The ground-state spin of V₈Cr₄ as a 12-site fragment of the triangular lattice

Sites 1, 2, 3, 4, 9, 10, 11, 12 are V⁴⁺ (s = 1/2); sites 5, 6, 7, 8 are Cr³⁺ (s = 3/2). H = Σ J Sᵢ·Sⱼ over 15 bonds (model values, cm⁻¹):
J = 30 on 2–5, 3–8, 4–5, 5–10, 8–9, 8–11
J = 20 on 1–2, 3–9, 4–10, 11–12
J = 12 on 5–6, 7–8
J = 10 on 2–6, 6–7, 7–11
Without diagonalizing, which total spin from 0 to 10 has the least energy E(S)? M is the total Sᶻ.

Bounds are rounded outwards (lower ones down, upper ones up). Differences and the percentage come from the printed bounds.

Lieb–Mattis fails on the loop 2–5–6–2, with its 3 antiferromagnetic bonds. A best collinear state turns 2, 4, 6, 8, 10, 12 down and frustrates 2–6, 3–9, 4–10, 7–11, for an energy −246.5 + 2×25 = −196.5 and |M| = 0.

S(A) sums the spins on the sites A, and a ⊗ b → c gives the sizes of two spins and of their sum. In a coupled state Sᵢ acts as gᵢS(A) (projection theorem), with g = 1 at first. Joining A to B adds the energy K times the product S(A)·S(B), where K = Σ J gᵢgⱼ over the bonds between them:
  Align S(1,5) to 2: g = 1/4 for s = 1/2 and 3/4 for s = 3/2.
  Align S(2,4,10) to 3/2: g = 1/3, inner bonds 20×0.25 = 5.
  Align S(3,9,11) to 3/2: g = 1/3, inner bonds 20×0.25 = 5.
  Align S(8,12) to 2: g = 1/4 for s = 1/2 and 3/4 for s = 3/2.
  S(1,5) with S(2,4,10), 2 ⊗ 3/2 → 1/2: product (0.75 − 6 − 3.75)/2 = −4.5, K = 20×(1/4)×(1/3) + 3×30×(1/3)×(3/4) = 145/6, energy −108.75; g scales by (6 − 4.5)/0.75 = 2 and −1.
  S(1,2,4,5,10) with S₆, 1/2 ⊗ 3/2 → 1: product (2 − 0.75 − 3.75)/2 = −1.25, K = 10×(−1/3) + 12×(3/2) = 44/3, energy −55/3; g scales by (0.75 − 1.25)/2 = −1/4 and 5/4.
  S(3,9,11) with S(8,12), 3/2 ⊗ 2 → 1/2: product (0.75 − 3.75 − 6)/2 = −4.5, K = 3×30×(1/3)×(3/4) + 20×(1/4)×(1/3) = 145/6, energy −108.75; g scales by (3.75 − 4.5)/0.75 = −1 and 2.
  S(1,2,4,5,6,10) with S(3,8,9,11,12), 1 ⊗ 1/2 → 3/2: product (3.75 − 2 − 0.75)/2 = 0.5, K = 0, energy 0; g scales by (2 + 0.5)/3.75 = 2/3 and 1/3.
  S(1…6,8…12) with S₇, 3/2 ⊗ 3/2 → 0: product (0 − 3.75 − 3.75)/2 = −3.75, K = 10×(5/6) + 12×(1/2) + 10×(−1/9) = 119/9, energy −595/12.
So min E ≤ 2×5 − 2×108.75 − 55/3 − 595/12 = −3305/12, with S = 0. A matrix-product state certifies E(0) ≤ −282.96. Any sector with a lower bound above that is out.

Split H − (199/4)M into solvable pieces, whose minima add up to a lower bound. M′ is a piece's own M:
  (71/4) S₁·S₂ − (71/4)M′ is least at 1/2 ⊗ 1/2 → 0: (71/4)×(−3/4) − (71/4)×0 = −213/16; likewise S₁₁·S₁₂
  (51/4) S₃·S₉ − (51/4)M′ is least at 1/2 ⊗ 1/2 → 0: (51/4)×(−3/4) − (51/4)×0 = −153/16; likewise S₄·S₁₀
  10 S₆·S₇ − 30M′ is least at 3/2 ⊗ 3/2 → 2: 10×(−3/4) − 30×2 = −135/2
  (3/4) S₂·S(1,5) is least at 1/2 ⊗ 2 → 3/2: (3/4)×(−3/2) = −9/8; likewise S₁₁·S(8,12)
  (3/2) S₂·S(1,5,6) is least at 1/2 ⊗ 7/2 → 3: (3/2)×(−9/4) = −27/8; likewise S₁₁·S(7,8,12)
  (77/4) S₅·S(2,4,10) − (77/4)M′ is least at 3/2 ⊗ 3/2 → 0: (77/4)×(−15/4) − (77/4)×0 = −1155/16; likewise S₈·S(3,9,11)
  (7/2) S₅·S(4,6,10) − 7M′ is least at 3/2 ⊗ 5/2 → 1: (7/2)×(−21/4) − 7×1 = −203/8; likewise S₈·S(3,7,9)
  (17/4) S(2,5,6)² − (51/4)M′ is least at spin 1/2: (17/4)×(3/4) − (51/4)×(1/2) = −51/16; likewise S(7,8,11)²
  (29/8) S(3,8,9)² − (43/4)M′ is least at spin 1/2: (29/8)×(3/4) − (43/4)×(1/2) = −85/32; likewise S(4,5,10)²
Bonds in several pieces get their full J: 71/4 + 3/2 + 3/4 = 20 on 1–2; 77/4 + 17/2 + 3/2 + 3/4 = 30 on 2–5; 17/2 + 3/2 = 10 on 2–6; 77/4 + 29/4 + 7/2 = 30 on 3–8; 51/4 + 29/4 = 20 on 3–9; 17/2 + 7/2 = 12 on 5–6 (and bonds equivalent by symmetry). The pieces' fields total 71/4 on 1, 12; 77/4 + 71/4 + 51/4 = 199/4 on 2, 11; 77/4 + 51/4 + 43/4 + 7 = 199/4 on 3, 4, 5, 8, 9, 10; 30 + 51/4 + 7 = 199/4 on 6, 7. The field missing on single spins costs at most 2×32×(1/2) = 32. Subtract the squares' s(s+1) terms, 1731/16. The sum is −2×213/16 − 2×153/16 − 135/2 − 2×9/8 − 2×27/8 − 2×1155/16 − 2×203/8 − 2×51/16 − 2×85/32 − 32 − 1731/16 = −1877/4, so at M = S, E(S) ≥ −1877/4 + (199/4)S. That reaches −282.96 at S ≈ 3.74, and excludes S ≥ 4.

A moment bound minimizes ⟨H⟩ requiring only ⟨O†O⟩ ≥ 0 for spin polynomials O of a given degree (at degree 3, scalars and vectors on connected sites), and that S² acts as S(S+1) in the moments used. Optimality adds two facts about a sector's lowest state: ⟨[H, Sᵢ·Sⱼ×Sₖ]⟩ = 0, and ⟨[O, [H, O]]⟩ ≥ 0 for O = Σ c Sᵢ·Sⱼ. Certified bounds on E(S) (costs are for S = 0), with a dash where one wasn't run:
S | multiplets | degree 1 (26 moments, <0.1 s) ≥ | degree 2 (510, 0.4 s) ≥ | + optimality (510, 0.6 s) ≥ | + degree 3 (1106, 2 s) ≥ | trial ≤
0 | 604 | −395.83 | −284.10 | −283.66 | −283.03 | −282.96
1 | 1606 | −391.69 | −280.36 | −279.66 | −278.16 | −277.75
2 | 2098 | −383.19 | −269.52 | – | – | –
3 | 2024 | −369.89 | −251.26 | – | – | –
The spins not listed are already excluded.

Degree 1 removes none; degree 2 removes S = 1, 2 and 3. E(0) is enclosed to 0.07 cm⁻¹ (0.025% of 282.96). So the ground state has S = 0, as the collinear state suggests. The lowest level of another spin lies between −278.16 + 282.96 = 4.8 and −277.75 + 283.03 = 5.28 cm⁻¹ higher.

Uncertified, symmetrized ⟨Sᵢ·Sⱼ⟩ at S = 0 in the last relaxation (trial state in brackets), for one bond of each symmetry class: −0.49 (−0.49) on 1–2, −0.97 (−0.97) on 2–5, 0.48 (0.48) on 2–6, −1.17 (−1.17) on 3–8, 0.25 (0.25) on 3–9, −2.21 (−2.21) on 5–6, −3.16 (−3.16) on 6–7.